Weighted clusters for a Kitaev–Heisenberg-type model on the simplex-decorated square-octagon lattice, K = (1, 1, 1, 1), J = −0.3

Spins 1/2 with Pauli matrices σ = (X, Y, Z) sit on the infinite square-octagon lattice with every site replaced by a fully connected group of sites, one for each of its bonds. Its 2D cell has 24 sites (A1 to A8, B1 to B16), and A4(1,0) is A4 shifted by (1,0) cells. Each cell's 36 bonds form four symmetry classes:
class 1, K₁ = 1: x-bonds A1–B1, A2–B2, A3–B6, A4–B8, A5–B15, A6–B10, A7–B9, A8–B16; y-bonds A1–B13, A2–B3, A3–B4, A4–B7, A5–B5, A6–B12, A7–B11, A8–B14 (making three-site paths)
class 2, K₂ = 1: z-bonds B1–B13, B2–B3, B4–B6, B5–B15, B7–B8, B9–B11, B10–B12, B14–B16 (making dimers)
class 3, K₃ = 1: x-bonds B3–B5, B4–B7, B11–B12, B13–B14; y-bonds B1–B2, B6–B9, B8–B10, B15–B16 (making dimers)
class 4, K₄ = 1: z-bonds A1–A3, A2–A4(1,0), A5–A6(1,1), A7–A8(0,−1) (making dimers)
H = Σ K σᵞᵢσᵞⱼ + J Σ σᵢ·σⱼ counts each bond once, with J = −0.3. Here γ is the bond's own axis. Bound the ground-state energy per site, e.

Bounds are rounded outwards (lower ones down, upper ones up). Unless stated otherwise, gaps and percentages come from the printed numbers.

Let k₁, k₂, k₃, k₄ be the means of ⟨σᵞσᵞ⟩ over each class and c₁, c₂, c₃, c₄ those of ⟨σ·σ⟩ over each class. Then e = (2/3)k₁ + (1/3)k₂ + (1/3)k₃ + (1/6)k₄ − 0.2 c₁ − 0.1 c₂ − 0.1 c₃ − 0.05 c₄. A symmetry that permutes the bonds' axes permutes X, Y and Z with them, by a rotation that includes time reversal if the permutation is odd. One bond is diagonal in Bell states, with levels −0.1, −1.3, 0.7, 0.7. Term by term, e ≥ −(3/2) × 1.3 = −1.9500.

Any state bounds e from above. These repeat a unit along the given cell vectors, perhaps with commuting or disjoint gates on top, so that interval arithmetic can evaluate them on the infinite lattice.
optimized unit | repeated by | e ≤
24 unentangled spins | (1,0) (0,1) | −0.5 + 10⁻⁶
24 spins with 36 commuting gates exp(−iθSᶻSᶻ), one a bond, in local axes | (1,0) (0,1) | −0.7228
two 12-site clusters | (1,0) (0,1) | −0.7516
two 12-site clusters joined by four 4-site gates | (1,0) (0,1) | −0.7967

For Anderson's cluster bound, spread one cell's total couplings, 16 for k₁, 8 for k₂, 8 for k₃, 4 for k₄, −4.8 for c₁, −2.4 for c₂, −2.4 for c₃ and −1.2 for c₄, over the matching terms in a cluster, to make an operator W. Averaged over its symmetry copies, ⟨W⟩ = 24e in the ground state, so e ≥ λ/24 for its lowest eigenvalue λ. The weights can be tuned, and other terms added with weights that cancel over equivalent places, since neither changes that average. These are four of 34 clusters tried with tuned weights, each the best trade-off of bound and simplicity in its size range, except III, picked as a weaker contrast:
I, B1 with its three neighbours and three further sites: B1, B13, A1, B2, B3, A2, A3
II, B1 with its three neighbours and five further sites: B1, B13, A1, B2, B3, A2, B14, A3, B4
III, a class-4 bond with its four neighbours and four further sites: A1, A3, B1, B4, B6, B13, B2, B7, B9, B14
IV, a class-1 bond with its three neighbours and six further sites: A1, B1, B13, A3, B2, B3, A2, B6, B4, B14, B9

The table has certified lower bounds on e, with the number of free weights in brackets. The gap is from a row's best bound to the best trial state's energy, relative to that energy's magnitude, 0.7967.
cluster | sites | bonds by class | equal weights | tuned weights | added pair terms | gap | seconds
I | 7 | 4+2+1+1 | −0.9732 | −0.8744 (8) | −0.8717 (30) | 9.4% | 0.5
II | 9 | 5+2+2+1 | −0.9549 | −0.8603 (12) | −0.8537 (52) | 7.2% | 3
III | 10 | 4+2+4+1 | −0.8766 | none free | none free | 10% | 0.1
IV | 11 | 6+3+3+1 | −0.9225 | −0.8476 (18) | −0.8433 (95) | 5.8% | 23
On IV, tuned weights close 60% of the gap from −0.9225 and added pair terms 3.4%. The 9 sites of II beat the 10 of III by 0.0229.

Number the sites of I from 1 to 7. Each row's terms share its weight evenly.
for | terms | equal weight | mean in a ground state of that W | tuned weight
k₁ | 1–3 | 4 | −0.151 | 6.66
k₁ | 2–3 | 4 | −0.575 | 4.12
k₁ | 4–6 | 4 | −0.126 | 3.9
k₁ | 5–6 | 4 | −0.981 | 1.32
k₂ | 1–2 | 4 | −0.238 | 4.53
k₂ | 4–5 | 4 | −0.133 | 3.47
k₃ | 1–4 | 8 | −0.931 | 8
k₄ | 3–7 | 4 | −0.763 | 4
c₁ | 1–3 | −1.2 | −0.157 | −1.83
c₁ | 2–3 | −1.2 | 0.382 | −1.31
c₁ | 4–6 | −1.2 | −0.271 | −1.02
c₁ | 5–6 | −1.2 | 1.000 | −0.64
c₂ | 1–2 | −1.2 | −0.033 | −1.37
c₂ | 4–5 | −1.2 | −0.265 | −1.03
c₃ | 1–4 | −2.4 | 0.969 | −2.4
c₄ | 3–7 | −1.2 | 0.769 | −1.2
Equal weights let k₁ be −0.981 on 5–6 but −0.126 on the equivalent 4–6. Tuning gives these two terms the weights 1.3 and 3.9, and both means become −0.336 in a mixture of the tuned W's lowest states. With these rounded weights, interval Cholesky factorization proves W ≥ −20.9881, so e ≥ −0.8746. The table's −0.8744 comes from a separate certificate, with the weights tuned to seven decimals.

That optimum still tells apart operators that the lattice makes equivalent. Added terms equalize the sets (a), (b) and (c) in turn, each the best of up to four tried, using seven of the 22 further free weights.
set | added terms | mean just before its turn | weight
(a) | Z₁Z₃ | 0.129 | −0.55
(a) | Z₂Z₃ | 0.144 | 1.55
(a) | Z₄Z₆ | 0.116 | −0.99
(a) | Z₅Z₆ | 0.131 | −0.01
(b) | X₁X₂ | 0.269 | −0.54
(b) | Y₁Y₂ | 0.314 | 0.57
(b) | X₄X₅ | 0.267 | −0.47
(b) | Y₄Y₅ | 0.317 | 0.44
(c) | Z₁Z₇ | −0.072 | −0.38
(c) | Z₂Z₇ | −0.041 | 0.38
The 16 earlier weights are now 6.61, 4.68, 3.47, 1.24, 4.43, 3.57, 8, 4, −1.45, −2.05, −0.49, −0.81, −1.43, −0.97, −2.4, −1.2. With this rounding, W ≥ −20.9468, so e ≥ −0.8728, a gain of 0.0018. With unrounded weights, the three steps bring 22%, 62% and 16% of the gain. The table's −0.8717 comes from a separate certificate, with all 30 free weights tuned to seven decimals.

The best lower bound is the table's entry for IV with added pair terms, whose certificate isn't printed. So −0.8433 ≤ e ≤ −0.7967, which is 0.2967 to 0.3433 below the unentangled state's −0.5.
uncertified mean | optimum of cluster IV | best trial state | difference × coefficient in e
k₁ | −0.3413 | −0.2110 | 0.0869
k₂ | −0.3724 | −0.4531 | −0.0269
k₃ | −0.7229 | −0.7060 | 0.0056
k₄ | −0.7252 | −0.8476 | −0.0204
c₁ | 0.0103 | −0.0695 | 0.0160
c₂ | 0.0031 | 0.1723 | −0.0169
c₃ | 0.8511 | 0.8174 | 0.0034
c₄ | 0.8449 | 0.8681 | −0.0012
The last column adds up to 0.0465, which differs from cluster IV's gap of 0.0466 owing to rounding.

Retuning cluster IV, without added terms, at other values of J gives these bounds, beside some of its uncertified means:
J | e ≥ | c₁ | c₂ | c₃ | c₄
−0.9 | −1.2768 | 0.60 | 0.63 | 0.72 | 0.70
−0.7 | −1.0985 | 0.43 | 0.46 | 0.75 | 0.72
−0.5 | −0.9532 | 0.24 | 0.27 | 0.78 | 0.77
−0.1 | −0.7934 | −0.35 | −0.24 | 0.86 | 0.80
0.1 | −0.9502 | −0.56 | −0.67 | −2.14 | −1.99
0.5 | −1.6573 | −0.67 | −0.76 | −2.26 | −2.25
Used as a trial state at another J, the original ground state has energy e + ((2/3)c₁ + (1/3)c₂ + (1/3)c₃ + (1/6)c₄)(J + 0.3), which can't be below that row's bound. Since e ≤ −0.7967, J = −0.1 gives (2/3)c₁ + (1/3)c₂ + (1/3)c₃ + (1/6)c₄ ≥ (−0.7934 + 0.7967)/0.2 ≥ 0.016 and J = −0.7 gives (2/3)c₁ + (1/3)c₂ + (1/3)c₃ + (1/6)c₄ ≤ (−1.0985 + 0.7967)/(−0.4) ≤ 0.755.